Three lower bounds compared for a three-term power-law potential in three dimensions

(a) A particle in three dimensions has H = −∇² + V with V = r²/5 + r/4 − 10/r (ħ²/2m = 1). E₀ is its lowest energy with angular momentum ℓ = 2. Bound E₀ by a solvable potential, by a factorization and by Temple's inequality.
(b) As in (a), with V = 2r² + r/4 − 10/r.

Bounds are rounded outwards (lower ones down, upper ones up), and energy variances are rounded up. Gaps, percentages and ratios of misses come from the rounded numbers as printed.

(a) Writing ψ = r²Yf(r), with Y a spherical harmonic, makes f a radial function in 7 dimensions, with ∇²f = f″ + 6f′/r and weight r⁶.

The Coulomb potential V₀ = −12/r has levels eₙ = −36/(n + 3)². Since
  r(V − V₀ − 43/20) = r³/5 + r²/4 − 43r/20 + 2 = (r − 3/2)²(r/5 + 4/5) + (1/20)(r − 2)² ≥ 0
min–max gives E₀ ≥ −4 + 43/20 = −37/20.

For real W(r), integrating ‖f′ + Wf‖² by parts gives H = A†A + U, with A = d/dr + W and U = V + div W − W², where div W = W′ + 6W/r (it is enough to treat f that vanish near r = 0). As A†A ≥ 0, E₀ ≥ inf U, and a number lies under U if the difference can be written with no negative term. With W = br + a, U = (1/5 − b²)r² + (1/4 − 2ab)r + 7b − a² + (6a − 10)/r, and inf U is largest near a = 1.67 and b = 0.227. For W = 9r/40 + 5/3,
  div W = 63/40 + 10/r and W² = 81r²/1600 + 3r/4 + 25/9
  U = 239r²/1600 − r/2 − 433/360
  U + 13/8 = 239r²/1600 − r/2 + 19/45 = (45/304)(r − 76/45)² + 41r²/30400 ≥ 0
so E₀ ≥ −13/8 = −1.625.

Let E₁ be the next level in this sector. The Coulomb potential V₀ = −15/r has levels eₙ = −225/(4(n + 3)²). Since
  r(V − V₀ − 15/4) = r³/5 + r²/4 − 15r/4 + 5 = (1/5)r(r − 5/2)² + (5/4)(r − 2)² ≥ 0
min–max gives E₁ ≥ −225/64 + 15/4 = 15/64 > 1/5. If E₁ ≥ ρ, then (H − E₀)(H − ρ) ≥ 0, so a state of mean energy η < ρ and variance σ² gives Temple's bounds η − σ²/(ρ − η) ≤ E₀ ≤ η.

For f = φ = e^(−2r), (H + 4)f = (r²/5 + r/4 + 2/r)φ. Averaging over the normalized φ², ⟨rⁿ⁺¹⟩/⟨rⁿ⟩ = (n + 7)/4, so ⟨1/r²⟩ = 8/15, ⟨1/r⟩ = 2/3, ⟨r⟩ = 7/4, ⟨r²⟩ = 7/2, ⟨r³⟩ = 63/8 and ⟨r⁴⟩ = 315/16. Then
  (f, (H + 4)f) = ⟨r²/5 + r/4 + 2/r⟩ = 7/10 + 7/16 + 4/3 = 593/240
  ‖(H + 4)f‖² = ⟨r⁴/25 + r³/10 + r²/16 + 4r/5 + 1 + 4/r²⟩ = 63/80 + 63/80 + 7/32 + 7/5 + 1 + 32/15 = 3037/480
so η = −4 + 593/240 = −367/240 and σ² = 3037/480 − (593/240)² < 0.223. Thus E₀ ≥ −367/240 − 0.223/(1/5 + 367/240) > −1.659.

So −1.625 ≤ E₀ ≤ −1.529, a gap of 2.3% of the kinetic energy (4.25). Numerically (uncertified) E₀ ≈ −1.5725. On the same scale the lower bounds −1.850, −1.625 and −1.659 miss it by 6.5%, 1.2% and 2.0%, and the upper by 1.0%. Here the factorization comes 0.0865/0.0525 ≈ 1.6 times closer than Temple's inequality.

(b) The Coulomb potential V₀ = −15/r has levels eₙ = −225/(4(n + 3)²). Since
  r(V − V₀ − 36/5) = 2r³ + r²/4 − 36r/5 + 5 = (r − 1)²(2r + 9/5) + (49/20)(r − 8/7)² ≥ 0
min–max gives E₀ ≥ −25/4 + 36/5 = 19/20.

With W = br + a, U = (2 − b²)r² + (1/4 − 2ab)r + 7b − a² + (6a − 10)/r, and inf U is largest near a = 1.67 and b = 0.926. For W = 9r/10 + 5/3,
  div W = 63/10 + 10/r and W² = 81r²/100 + 3r + 25/9
  U = 119r²/100 − 11r/4 + 317/90
  U − 29/15 = 119r²/100 − 11r/4 + 143/90 = (495/416)(r − 52/45)² + r²/10400 ≥ 0
so E₀ ≥ 29/15 > 1.93.

The isotonic potential V₀ = 49r²/25 − 114/(25r²) has levels eₙ = (7/5)(4n + 23/5). Since
  r²(V − V₀ + 11/2) = r⁴/25 + r³/4 + 11r²/2 − 10r + 114/25 = (625/114)(r − 114/125)² + r⁴/25 + r³/4 + r²/57 ≥ 0
min–max gives E₁ ≥ 301/25 − 11/2 = 327/50 > 13/2.

For f = φ = e^(−3r), (H + 9)f = (2r² + r/4 + 8/r)φ. Averaging over the normalized φ², ⟨rⁿ⁺¹⟩/⟨rⁿ⟩ = (n + 7)/6, so ⟨1/r²⟩ = 6/5, ⟨1/r⟩ = 1, ⟨r⟩ = 7/6, ⟨r²⟩ = 14/9, ⟨r³⟩ = 7/3 and ⟨r⁴⟩ = 35/9. Then
  (f, (H + 9)f) = ⟨2r² + r/4 + 8/r⟩ = 28/9 + 7/24 + 8 = 821/72
  ‖(H + 9)f‖² = ⟨4r⁴ + r³ + r²/16 + 32r + 4 + 64/r²⟩ = 140/9 + 7/3 + 7/72 + 112/3 + 4 + 384/5 = 49003/360
so η = −9 + 821/72 = 173/72 and σ² = 49003/360 − (821/72)² < 6.1. Thus E₀ ≥ 173/72 − 6.1/(13/2 − 173/72) > 0.91.

So 1.93 ≤ E₀ ≤ 2.41, a gap of 6.0% of the kinetic energy (7.96). Numerically (uncertified) E₀ ≈ 2.109. On the same scale the lower bounds 0.95, 1.93 and 0.91 miss it by 15%, 2.2% and 15%, and the upper by 3.8%. Here the factorization comes 1.159/0.179 ≈ 6.5 times closer than the solvable potential.